Bounds from closed walks for the Hubbard model on the diamond chain at n = 1

Spin-½ electrons move on an infinite one-dimensional lattice with sites A, B and C in each cell. Each cell's bonds, with the far end's cell offset in brackets, are A–B, A–C, B–A(1), C–A(1). Coordination numbers are 4 for A, and 2 for B and C.

  H = −Σ_bonds t T_ij + Σ_sites U d_i,

with T_ij = Σ_σ (c†_iσ c_jσ + h.c.), n_i = n_i↑ + n_i↓ and d_i = n_i↑ n_i↓. Here t = 1 and U = 12. There is n = 1 electron per site, and e is the ground-state energy per site. What do closed walks prove about e and ⟨d⟩?

Bounds are rounded outwards (lower ones down, upper ones up), and quadrature weights so that they add up to 1. Gaps come from the printed bounds, as does the percentage after “at least”, which is rounded down.

The Langer–Mattis bound. The lattice is bipartite, with A on one side and B and C on the other, so averaging over particle–hole conjugation makes every ⟨n_iσ⟩ = ½. Then b_iσ = (2n_i,−σ − 1)c_iσ has {b, b†} = 1 and ⟨{c, b†}⟩ = 0, so c and b obey Pauli's principle as two orbitals would. Since d = (c†b + b†c)/4 + n_σ/2, H is quadratic in them apart from U/4 per site, and a level ε of the hopping matrix gives the block [[ε, 1.5], [1.5, 0]] for each spin. Filling the negative levels gives
  e ≥ 3 − avg √(ε² + 9),
where avg is the mean over that matrix's spectrum. The Fermi sea in a staggered magnetic field ±Δ has ⟨d_i⟩ = ¼ − m_i², m_i being its staggered shift of ⟨n_i↑⟩. With |U|m² ≥ 2Δm − Δ²/|U|,
  e ≤ 3 + Δ²/12 − avg √(ε² + Δ²).

At wave number k the levels solve ε³ − (4 + 4 cos k)ε = 0. Let w count the walks of j steps to each site. Then Σw², averaged over the start, is M_2j = avg ε^2j.
  From A, by j:
    1: 1 on B(−1), C(−1), B, C. Σw² = 4.
    2: 4 on A; 2 on A(−1), A(1). Σw² = 24.
    3: 6 on B(−1), C(−1), B, C; 2 on B(−2), C(−2), B(1), C(1). Σw² = 160.
    4: 24 on A; 16 on A(−1), A(1); 4 on A(−2), A(2). Σw² = 1120.
    5: 40 on B(−1), C(−1), B, C; 20 on B(−2), C(−2), B(1), C(1); 4 on B(−3), C(−3), B(2), C(2). Σw² = 8064.
    6: 160 on A; 120 on A(−1), A(1); 48 on A(−2), A(2); 8 on A(−3), A(3). Σw² = 59136.
  From B (and likewise C), by j:
    1: 1 on A, A(1). Σw² = 2.
    2: 2 on B, C; 1 on B(−1), C(−1), B(1), C(1). Σw² = 12.
    3: 6 on A, A(1); 2 on A(−1), A(2). Σw² = 80.
    4: 12 on B, C; 8 on B(−1), C(−1), B(1), C(1); 2 on B(−2), C(−2), B(2), C(2). Σw² = 560.
    5: 40 on A, A(1); 20 on A(−1), A(2); 4 on A(−2), A(3). Σw² = 4032.
    6: 80 on B, C; 60 on B(−1), C(−1), B(1), C(1); 24 on B(−2), C(−2), B(2), C(2); 4 on B(−3), C(−3), B(3), C(3). Σw² = 29568.
So M_2 = (4 + 2 × 2)/3 = 8/3, M_4 = (24 + 2 × 12)/3 = 16, M_6 = (160 + 2 × 80)/3 = 320/3, M_8 = (1120 + 2 × 560)/3 = 2240/3, M_10 = 5376 and M_12 = 39424.

In x = ε², the square root has negative even derivatives and positive odd ones. So Gauss's quadrature overestimates its mean, and Radau's, with an extra node at x = 0, underestimates it.
  One Gauss node, at M_2: e ≥ 3 − √(8/3 + 9) ≥ −0.4157.
  One Radau node, at M_4/M_2 = 6 with weight M_2²/M_4 = 4/9, and Δ = 5.8: 3 + 841/300 − (5/9) × 5.8 − (4/9)√(6 + 33.64) gives e ≤ −0.2171.
More nodes are zeros of the orthogonal polynomials P_(j+1) = εP_j − a_j P_(j−1), with a_j = 8/3, 10/3, 1.2, 2.8, 10/7, 18/7. Each sum is of weight × square root, and its bound is certified from unrounded values.
  Gauss, to M_6: 5x² − 36x + 16 = 0 at 0.47590 and 6.72410; 0.64938 × 3.07829 + 0.35062 × 3.96536 ≈ 3.38931, so e ≥ −0.3894.
  Radau, to M_8, Δ = 5.8: x² − 10x + 20 = 0 at 2.76393 and 7.23607; 0.46667 × 5.80000 + 0.26666 × 6.03357 + 0.26667 × 6.39344 ≈ 6.02054, so e ≤ −0.2172.
  Gauss, to M_10: 7x³ − 80x² + 212x − 32 = 0 at 0.16053, 3.82699 and 7.44105; 0.54053 × 3.02664 + 0.23216 × 3.58148 + 0.22731 × 4.05476 ≈ 3.38915, so e ≥ −0.3892.
  Radau, to M_12, Δ = 5.8: x³ − 14x² + 56x − 56 = 0 at 1.50604, 4.89008 and 7.60388; 0.42857 × 5.80000 + 0.19047 × 5.92841 + 0.19048 × 6.20726 + 0.19048 × 6.42214 ≈ 6.02054, so e ≤ −0.2172.
Walks of 16, 24 or 32 steps give −0.3892 ≤ e ≤ −0.2172, in <0.1 s. By Radau's rule the lower formula is at most −0.3891.

Anderson's bound instead spreads one cell of H − μN over equivalent terms of an operator h on the sites A0 B0 C0 A1 B1 C1, numbered from 1, and takes its lowest level over all particle numbers. Sites are named by position, so B1 is site B of cell 1. The best weights, at μ = 6, round to
  h = −0.881(T_12 + T_13)/2 − 1.976(T_24 + T_34)/2 − 1.143(T_45 + T_46)/2 − 0.23 d_1 + 12.23 d_4 + 21.927(d_2 + d_3)/2 + 2.073(d_5 + d_6)/2 + 0.115 n_1 − 6.115 n_4 − 10.964(n_2 + n_3)/2 − 1.036(n_5 + n_6)/2.
With 0, 1, 2, … electrons the lowest levels are about 0.00, −7.31, −13.15, −17.76, −18.38, −18.862, −18.862, −18.862, −18.38, −17.76, −13.15, −7.31, 0.00. The proved minimum gives e ≥ [−18.8620 + 6 × 3]/3 ≥ −0.2874.
Below, U varies, and the best bounds' gap is relative to |upper bound|.
U | Langer–Mattis | cluster | upper bound | gap
3 | −0.8354 | −0.8285 | −0.6686 | 24%
6 | −0.6190 | −0.5356 | −0.4072 | 32%
12 | −0.3892 | −0.2874 | −0.2172 | 32%
24 | −0.2138 | −0.1453 | −0.1104 | 32%
48 | −0.1100 | −0.0725 | −0.0554 | 31%
The cluster is better in every row. At large U the two formulas tend to −(16/3)/|U| and −(8/3)/|U|.

At U = 12, a matrix-product state of bond dimension 100 improves the upper bound to −0.2605, so at least 25% of the gap between the two 32-step bounds lies on the upper side. Thus −0.2874 ≤ e ≤ −0.2605. The lower bound comes from the cluster, as worked above. Since e is concave in U with slope ⟨d⟩, the chord to U = 24 gives ⟨d⟩ ≥ (−0.1453 + 0.2605)/12 ≥ 0.009, and that to U = 6 gives ⟨d⟩ ≤ (−0.2605 + 0.5356)/6 ≤ 0.046. Uncertified, the lower formula's slope is 0.025, and the best trial state has 0.020.